Bosons with attraction between neighbours on the ladder with unequal legs at filling 1

Each site of the infinite ladder with unequal legs (one leg of A sites and one of B sites) holds any number of bosons, n = b†b. An A site (1/2 of all) has 2 AA bonds and 1 rung bond, and a B site has 2 BB bonds and 1 rung bond.
H = −Σ_AA K_ij − Σ_BB K_ij − Σ_rung K_ij − Σ_AA n_i n_j − Σ_BB n_i n_j − Σ_rung n_i n_j + Σ u_i, with K_ij = b_i†b_j + h.c. and u = 6n(n − 1), to which B sites add 3n.
Bound e, the lowest energy per site at mean density ⟨n⟩ = 1.

Bounds and percentage ranges are rounded outwards (lower ends down, upper ends up). Gaps and other percentages come from the printed numbers.

Anderson's bound writes H as a sum of overlapping cluster Hamiltonians h, each at least its lowest level. A chemical potential handles the density: replacing u by v = u − n shifts e by −1. Each h conserves N = Σ n, so small N can be diagonalized (levels at or near the minimum are rounded down, to certified floors). For the tail of large N, h is bounded by a sum of one-site floors, since ±K_ij ≤ n_i + n_j, and 2n_i n_j ≤ n_i² + n_j².
An AA bond has h = −K₁₂ − n₁n₂ + (1/3)(v₁ + v₂). On |1, 1⟩, |2, 0⟩ (symmetrized) it is [−5/3, −2; −2, 10/3]. For N = 0…3 the lowest levels are 0, −1.333, −2.3683, −1.245. For whole n the floor is 1.5n² − (10/3)n ≥ 2n − 14/3 on each end, so h ≥ 2N − 28/3, which is at least −1.3334 from N = 4 on.
A BB bond has h = −K₁₂ − n₁n₂ + (1/3)(v₁ + v₂). On |1, 1⟩, |2, 0⟩ (symmetrized) it is [1/3, −2; −2, 16/3]. For N = 0…2 the lowest levels are 0, −0.333, −0.3683. For whole n the floor is 1.5n² − (7/3)n ≥ 2n − 17/6 on each end, so h ≥ 2N − 17/3, which is at least 0.3333 from N = 3 on.
A rung bond, from A to B, has h = −K₁₂ − n₁n₂ + (1/3)v₁ + (1/3)v₂. On |0, 2⟩, |1, 1⟩, |2, 0⟩ it is [16/3, −√2, 0; −√2, −2/3, −√2; 0, −√2, 10/3]. For N = 0…3 the lowest levels are 0, −0.951, −1.3879, 0.184. For whole n the floor is 1.5n² − (10/3)n ≥ 3n − 20/3 on A and 1.5n² − (7/3)n ≥ 3n − 14/3 on B, so h ≥ 3N − 34/3, which is at least 0.6666 from N = 4 on.
So e ≥ 1 + 1/2 × (−2.3683) + 1/2 × (−0.3683) + 1/2 × (−1.3879) ≥ −1.063.

For the star of bonds around an A site, let h be 0.67u − 2.73n at the centre, plus the mean of 0.23u − 0.63n − K − n n_centre over its 2 AA neighbours, plus 0.11u − 0.58n − 0.48K − 0.32n n_centre for its rung neighbour. For N = 0…10 the lowest levels are 0, −3, −4.089, −4.972, −5.606, −5.6141, −5.332, −4.758, −3.797, −2.483, −0.845. For whole n the floor is 3.36n² − 8.23n ≥ 1.4n − 6.27 on the centre, 0.44n² − 1.505n ≥ 1.4n − 4.755 on each of 2 tips and 0.5n² − 1.39n ≥ 1.4n − 3.87 on one tip, so h ≥ 1.4N − 19.65, which is at least −4.25 from N = 11 on.
For the star of bonds around a B site, let h be 0.65u − 2.47n at the centre, plus the mean of 0.24u + 0.12n − K − n n_centre over its 2 BB neighbours, plus 0.1u + 0.43n − 0.52K − 0.68n n_centre for its rung neighbour. For N = 0…8 the lowest levels are 0, −1.045, −1.449, −1.6548, −1.652, −1.039, −0.112, 1.098, 2.652. For whole n the floor is 3.06n² − 5.94n ≥ 1.2n − 4.08 on the centre, 0.47n² − 0.8n ≥ 1.2n − 2.12 on each of 2 tips and 0.26n² − 0.69n ≥ 1.2n − 3.4 on one tip, so h ≥ 1.2N − 11.72, which is at least −0.92 from N = 9 on.
The stars add up to H with u replaced by u − 2.93n, so e ≥ 2.93 + 1/2 × (−5.6141) + 1/2 × (−1.6548) ≥ −0.705.

Trial states bound e from above. The best Gutzwiller product of one-site states that was found has probabilities P(0), P(1), … ≈ 0.057, 0.800, 0.140, 0.003, <0.001, … with |⟨b⟩| = 0.72 on A, and 0.152, 0.785, 0.062, 0.001, <0.001, … with |⟨b⟩| = 0.67 on B. From its unrounded amplitudes, on-site energy 2.645, neighbours' interaction −1.504 and hopping −1.453 give e ≤ −0.312. Products of clusters of 2 sites, holding all the rung bonds, give −0.355. Matrix-product states of bond dimension 2, 4, 8 and 12 give −0.417, −0.498, −0.543 and −0.546.

In the table, a cluster's bonds first have equal weights within a class, each with its share of its ends. Then each u, n, K_ij and n_i n_j gets its own weight. The chemical potential is optimized for every entry. Sectors up to the listed N are certified one by one, on symmetric states, which hold the lowest level by Perron–Frobenius. A double star is a bond and every bond that touches it. 'With all neighbours' adds every adjacent site, and all bonds among them. An asterisk means that the tail's floor is reached, so a higher N could do better. Gaps from the reweighted bounds to −0.546 are relative to T = 1.26, the size of the hopping energy in the matrix-product state.
clusters | sites | N ≤ | states in the largest sector | e ≥ (equal) | e ≥ (reweighted) | gap | seconds
bonds | 2, 2, 2 | 24 | 25 | −1.063 | −1.053 | 40% | 0.2
stars | 4, 4 | 10 | 161 | −0.745 | −0.699 | 12% | 0.6
4-rings | 4 | 8 | 85 | −0.779 | −0.779 | 18% | 0.06
double stars | 6, 6, 6 | 15 | 7752 | −0.688 | −0.630 | 6.7% | 9
two 4-rings on one bond | 6 | 12 | 3164 | −0.664 | −0.637 | 7.2% | 1
bonds with all neighbours | 6, 6, 6 | 15 | 7872 | −0.669 | −0.626 | 6.3% | 15
4-rings with all neighbours | 8 | 15 | 85272 | −0.626 | −0.593* | 3.7% | 30

For the 4-rings with all neighbours, leaving the weights of n, of u or of the bonds unoptimized gives −0.599, −0.620 or −0.625. With all weights free, also making equivalent sites agree on every P(n) up to n = 4 gives −0.592. Thus −0.592 ≤ e ≤ −0.546, and the Gutzwiller bound is too high by 18% to 23% of T.

With the hopping scaled by s, using reweighted two 4-rings on one bond:
s | e ≥ | Gutzwiller e ≤ | its largest |⟨b⟩|
1/4 | −0.032 (limited by the tail) | 0.000 | 0
1/2 | −0.135 (limited by the tail) | 0.000 | 0
3/4 | −0.329 | −0.037 | 0.47
5/4 | −1.054 | −0.732 | 0.82
3/2 | −1.556 | −1.230 | 0.88
2 | −2.707 | −2.363 | 0.94
As e is concave in s, the true hopping energy at s = 1 is at least (−1.556 + 0.546)/0.5 = −2.02 and at most (−0.546 + 0.329)/0.25 = −0.868.